Cutting a seven-site cluster with 10 bonds into fragments: lower bounds in the attractive Hubbard model

The seven sites have one orbital each, and the 10 bonds are 1–2–3–4–5–6, 1–4, 1–5, 2–6, 3–6 and 3–7. The Hamiltonian is H = −t Σ hᵢⱼ + U Σ nᵢ↑nᵢ↓, where hᵢⱼ = Σσ (c†ᵢσ cⱼσ + h.c.) hops along a bond. Here t = 1 and U = −6, so energies are in units of t.

We bound E₀, the lowest energy of this finite lattice model with seven electrons, using interacting pieces of at most six sites.

Bounds are rounded outwards (lower ones down, upper ones up). Gaps and percentages come from the printed numbers.

From above, the best determinant found gives −21.866 and a Lanczos vector of spin 1/2 over 1225 determinants gives E₀ ≤ −22.975, with a hopping energy of −7.05. For a lower bound, put xᵢ = nᵢ − 1 and qᵢ = xᵢ²/2. Since Σxᵢ = 0, the on-site terms equal −6Σqᵢ, and any multiple μΣxᵢ can be subtracted. If H is cut into pieces, E₀ is at least the sum of their lowest eigenvalues, each taken over all electron numbers N and spins S (Anderson's bound).

Start with the stars (a site and its neighbours). A piece that lies inside a larger one is dropped. Each term is shared equally among those of the six pieces that contain it. Here μ = 0. Like pieces share a row.

piece | how many | N, S | energy ≥
−(1/2)h₁₂ − (1/3)(h₂₃ + h₂₆ + h₃₆) − (3/2)(q₁ + q₂ + q₃ + q₆) | 5 | 4, 0 | −3.938
−(1/3)(h₂₃ + h₂₆ + h₃₆) − (1/2)h₃₄ − h₃₇ − (3/2)(q₂ + q₃ + q₄ + q₆) − 6q₇ | 1 | 6, 0 | −7.433

So E₀ ≥ −5×3.938 − 7.433 = −27.123. The pieces' ground states disagree: ⟨h₂₃⟩ is 0.48 in {2, 3, 4, 6, 7} but 1.27 in {2, 3, 5, 6} (the symmetry-averaged trial state has 0.63), and ⟨q₄⟩ is 0.371 in {1, 3, 4, 5} but 0.451 in {2, 3, 4, 6, 7} (the trial state has 0.388). Moving a little of a term to the piece where it contributes the higher energy raises the sum.

The next table tunes the shares, then adds a free-electron piece that spans the whole graph (its minimum is −Σ|one-electron levels|), and then lets overlapping pieces trade terms Sᵢ·Sⱼ, xᵢxⱼ and longer hops that cancel in the sum. Each entry has its own tuned μ. A linking piece is a bond that those rings miss, with its neighbours if that makes at most six.

pieces | how many | sites in each | equal | tuned | free piece | trades | gap/hopping energy | seconds
bonds | 10 | 2 | −33.21 | −33.09 | −28.62 | −28.62 | 80% | 0.3
stars | 6 | 4–5 | −27.11 | −25.74 | −25.74 | −25.63 | 38% | 1.0
connected triples | 17 | 3 | −28.87 | −27.43 | −26.94 | −26.84 | 55% | 1.3
connected sets of four | 22 | 4 | −27.70 | −25.96 | −25.95 | −25.61 | 37% | 4.8
fused triangles and squares (joined in pairs where they share a bond) with linking pieces | 2 | 5–6 | −25.34 | −24.78 | −24.78 | −24.75 | 25% | 2.6

For the fused triangles and squares with linking pieces, the three steps remove 24%, 0% and 1% of the equal shares' gap.

Here is a whole certificate on the fused triangles and squares with linking pieces, with the shares from the column “tuned” rounded. Here μ = 0. A piece's slack is its mean in the trial state less its bound.

piece | copies | N, S | energy ≥ | slack
−(h₁₂ + h₁₄ + h₁₅ + h₄₅ + h₅₆) − 0.5(h₂₃ + h₃₆) − 0.9h₂₆ − 0.6h₃₄ − 6(q₁ + q₄ + q₅) − 5.7(q₂ + q₆) + 0.4q₃ + 0.1x₃ | 1 | 4, 0 | −17.301 | 1.536
−0.5(h₂₃ + h₃₆) − 0.1h₂₆ − 0.4h₃₄ − h₃₇ − 0.3(q₂ + q₆) − 6.4q₃ − 6q₇ − 0.1x₃ | 1 | 4, 0 | −7.521 | 0.310

So E₀ ≥ −17.301 − 7.521 = −24.822. The slacks add up to 1.846, which is this certificate's gap up to rounding, and 83% of that lies in the piece on {1, 2, 3, 4, 5, 6}. The best entry in the table of all the cuts gives −24.75 ≤ E₀ ≤ −22.975.